Effective mass along ∇x from the ground state's density, in a hexagonal lattice with space group P3m1

In the infinite continuum, H = −∇² + (∇²√ρ)/√ρ has ground state √ρ, where

ρ = 1 − 0.15 C₁ − 0.15 C₂
C₁ = cos z
C₂ = sin(x + z) − sin(y − z) − sin(x − y − z)

The coordinates are the phases of the reciprocal basis vectors, in which ∇² = ∂x² + ∂x∂y + ∂y² + 0.25∂z². For small k along ∇x the lowest band is φ|k|². Bound φ = m/m*, which is also a mean-field condensate's superfluid fraction at this density.

Bounds are rounded outwards (lower ones down, upper ones up). Percentages come from the printed numbers.

For periodic u, the state √ρ exp(iκ(x + u)) has energy κ²J, where J = ⟨ρ|∇(x + u)|²⟩ is a mean over the cell. The best u is exact to order κ², so φ = min J. Subdividing the cell proves 0.41 ≤ ρ ≤ 1.59, so φ ≥ 0.41. By Cauchy–Schwarz, any conserved current also gives a lower bound. A uniform one gives φ ≥ 1/⟨1/ρ⟩ ≥ 0.95. At fixed x, ρ averages to 1, so no u(x) improves on φ ≤ 1.

Any u has a residual r = ∇·ρ∇(x + u), and correcting it would lower J by exactly ⟨r (−∇·ρ∇)⁻¹ r⟩. Replacing ρ there by its extremes puts the minimum between J − R/0.41 and J − R/1.59, where R = ⟨r (−∇²)⁻¹ r⟩. These eleven waves are needed, with −∇²f = tf:

wave | t | mean square
f₁ = cos(x + z) | 1.25 | 1/2
f₂ = cos(y − z) + cos(x − y − z) | 1.25 | 1
f₃ = cos x | 1 | 1/2
f₄ = cos y + cos(x − y) | 1 | 1
f₅ = cos(x + 2z) | 2 | 1/2
f₆ = sin(x − 2z) | 2 | 1/2
f₇ = sin(y + 2z) + sin(x − y + 2z) | 2 | 1
f₈ = cos(y − 2z) + cos(x − y − 2z) | 2 | 1
f₉ = sin(2x − y) + sin(x + y) | 3 | 1
f₁₀ = sin(2x + 2z) | 5 | 1/2
f₁₁ = sin(2y − 2z) + sin(2x − 2y − 2z) | 5 | 1

∇x·∇C₁ = 0 and ∇x·∇C₂ = f₁ − 0.5 f₂. So u = 0 has r = −0.15 f₁ + 0.075 f₂ and R = 0.15²×(1/2)/1.25 + 0.075²×1/1.25 ≈ 0.01350, giving 0.967 ≤ φ ≤ 0.992. Next vary u in f₁ and f₂.

−∇·(C₁∇f₁) = (1/2) f₃ + (3/4) f₅
−∇·(C₂∇f₁) = (1/2) f₇ − (3/4) f₉ + (5/4) f₁₀
−∇·(C₁∇f₂) = (1/2) f₄ + (3/4) f₈
−∇·(C₂∇f₂) = −f₆ + (1/2) f₇ + (3/4) f₉ − (5/4) f₁₁

With coefficients c₁ and c₂, J = 1 + 0.15 c₁ − 0.15 c₂ + 0.625 c₁² + 1.25 c₂². Near its minimum, u = −0.12 f₁ + 0.06 f₂ has J ≈ 0.986500 and
r = −0.009 f₃ + 0.0045 f₄ − 0.0135 f₅ − 0.009 f₆ − 0.0045 f₇ + 0.00675 f₈ + 0.02025 f₉ − 0.0225 f₁₀ − 0.01125 f₁₁.
Then R ≈ 0.000372 (its largest parts being 37% from f₉, 14% from f₁₀ and 12% from f₅), so 0.98559 ≤ φ ≤ 0.98627. The best u has the symmetry of ∇x·∇ρ, and all such waves up to a cutoff give:

symmetrized waves in u | J ≤ | φ ≥ | φ ≤ | width/(1 − φ) | time
16 with t ≤ 1.25 | 0.98644 | 0.98566 | 0.98625 | 4.2% | 1 ms
43 with t ≤ 3.25 | 0.98619 | 0.98598 | 0.98614 | 1.2% | 2 ms
107 with t ≤ 7 | 0.9861006 | 0.9860875 | 0.9860972 | 0.070% | 2 ms
240 with t ≤ 12.25 | 0.98609460 | 0.98609431 | 0.98609452 | 0.0015% | 5 ms

So 1.01410156 ≤ m*/m ≤ 1.01410179. Second order in ρ − 1 gives 1 − 0.01350, which is provably too high, by about 2.9% of 1 − φ. Along ∇z, φ lies in [0.9815, 0.9816], so that direction is heavier.

Changing the modulation gives:

ρ | second order | certified φ
1 − 0.075 C₁ − 0.075 C₂ | 0.9966 | [0.9966, 0.9967]
1 − 0.15 C₂ | 0.9865 | [0.9862, 0.9863]
1 − 0.15 C₁ | 1 | 1